Spectral gap of a quantum graph with 14 vertices and 18 wires

The wires are AB, AH, BC, BG, CK, DE, DF, EH, GM, HI, IJ, IN of length 1; AJ, CD, EL, FG, FH, HJ of length 3. The Hamiltonian is −d²/dx², with ψ continuous and outgoing slopes that add up to zero at each vertex, so λ₁ = 0. Bound the gap λ₂. Does an extra wire raise it or lower it?

Bounds are rounded outwards (lower ones down, upper ones up). Percentages and ratios come from the printed bounds.

Cutting CK, EL, GM or IN disconnects the graph, so rearrangement compares it only with an interval of the same length 30 (Nicaise): λ₂ ≥ π²/900 ≥ 0.0109.

From above, take ψ linear on each wire, with A = −1, B = 7, C = 10, D = 3, E = −3, F = 5, G = 11, H = −5, I = −9, J = −10, K = 11, L = −9, M = 12, N = −10.

wire | ℓ | ∫ψ′² | ∫ψ | ∫ψ²
AB | 1 | 64 | 3 | 43/3
AH | 1 | 16 | −3 | 31/3
AJ | 3 | 27 | −33/2 | 111
BC | 1 | 9 | 17/2 | 73
BG | 1 | 16 | 9 | 247/3
CD | 3 | 49/3 | 39/2 | 139
CK | 1 | 1 | 21/2 | 331/3
DE | 1 | 36 | 0 | 3
DF | 1 | 4 | 4 | 49/3
EH | 1 | 4 | −4 | 49/3
EL | 3 | 12 | −18 | 117
FG | 3 | 12 | 24 | 201
FH | 3 | 100/3 | 0 | 25
GM | 1 | 1 | 23/2 | 397/3
HI | 1 | 16 | −7 | 151/3
HJ | 3 | 25/3 | −45/2 | 175
IJ | 1 | 1 | −19/2 | 271/3
IN | 1 | 1 | −19/2 | 271/3
all | 30 | 278 | 0 | 4372/3

Its mean is zero, so λ₂ ≤ 278/(4372/3) = 417/2186 ≤ 0.1908.

On all such functions, ∫ψ′² − 0.18∫ψ² has the diagonal (2.033, 2.82, 2.033, 2.033, 2.033, 1.247, 2.033, 3.127, 2.82, 1.247, 0.94, 0.1533, 0.94, 0.94) and the off-diagonals −1.03 for ℓ = 1 and −0.4233 for ℓ = 3. Of its pivots 2.03, 2.30, 1.57, 1.92, 1.48, 0.488, 0.881, −1.60, 3.48, 1.62, 0.412, 0.095, 0.207, 0.108, one is negative, so these functions' gap exceeds 0.18. The rest of a general ψ vanishes at the vertices, adds its energy without a cross term, and costs at least π²/9. By Cauchy–Schwarz, 1/λ₂ ≤ 1/0.18 + 9/π², so λ₂ ≥ 0.1546. Dividing the wires into equal elements, the same two arguments give:

length | nodes | lower | upper | width/upper | time
1 | 26 | 0.1753 | 0.1786 | 1.8% | 2 ms
1/2 | 56 | 0.17577 | 0.17657 | 0.45% | 3 ms
1/4 | 116 | 0.17588 | 0.17609 | 0.12% | 7 ms
1/8 | 236 | 0.175910 | 0.175960 | 0.028% | 40 ms

On a wire of length ℓ, a solution of energy k² is fixed by its end values, which allows an exact count. The number of levels below k² is Σ⌊kℓ/π⌋ plus the number of negative Gaussian pivots of the vertex matrix with diagonal Σ cot kℓ and off-diagonals −1/sin kℓ.

Here every kℓ is below π, so only the pivots count.

k | pivots, A to N | count
0.41942 | 4.81, 5.47, 3.71, 4.51, 3.47, 1.04, 1.76, −7.38, 7.55, 3.12, 0.907, 0.154, 0.229, 0.00026 | 1
0.41943 | 4.81, 5.47, 3.71, 4.51, 3.47, 1.04, 1.75, −7.38, 7.55, 3.12, 0.907, 0.154, 0.229, −0.00012 | 2

The count alone gives 0.1759131 ≤ λ₂ ≤ 0.1759216, and its lower bound is 16 times the first one.

An extra wire adds both a connection and some length. The same count is repeated for four of the 91 pairs of vertices, starting where the trial ψ differs most.

added | ℓ | trial ψ at its vertices | new λ₂ ≥ | new λ₂ ≤ | change of midpoint
JM | 1 | −10, 12 | 0.18267 | 0.18268 | +3.8%
JM | 3 | −10, 12 | 0.17309 | 0.17310 | −1.6%
JM | 8 | −10, 12 | 0.10673 | 0.10674 | −39%
FN | 1 | 5, −10 | 0.18277 | 0.18278 | +3.9%
FN | 3 | 5, −10 | 0.18233 | 0.18234 | +3.6%
FN | 8 | 5, −10 | 0.11537 | 0.11538 | −34%
EF | 1 | −3, 5 | 0.18169 | 0.18170 | +3.3%
EF | 3 | −3, 5 | 0.17665 | 0.17666 | +0.42%
EF | 8 | −3, 5 | 0.12378 | 0.12379 | −30%
DF | 1 | 3, 5 | 0.17471 | 0.17472 | −0.68%
DF | 3 | 3, 5 | 0.16765 | 0.16766 | −4.7%
DF | 8 | 3, 5 | 0.11113 | 0.11114 | −37%

Among these, the largest rise is 3.9%, for FN of length 1, and the largest fall is 39%, for JM of length 8.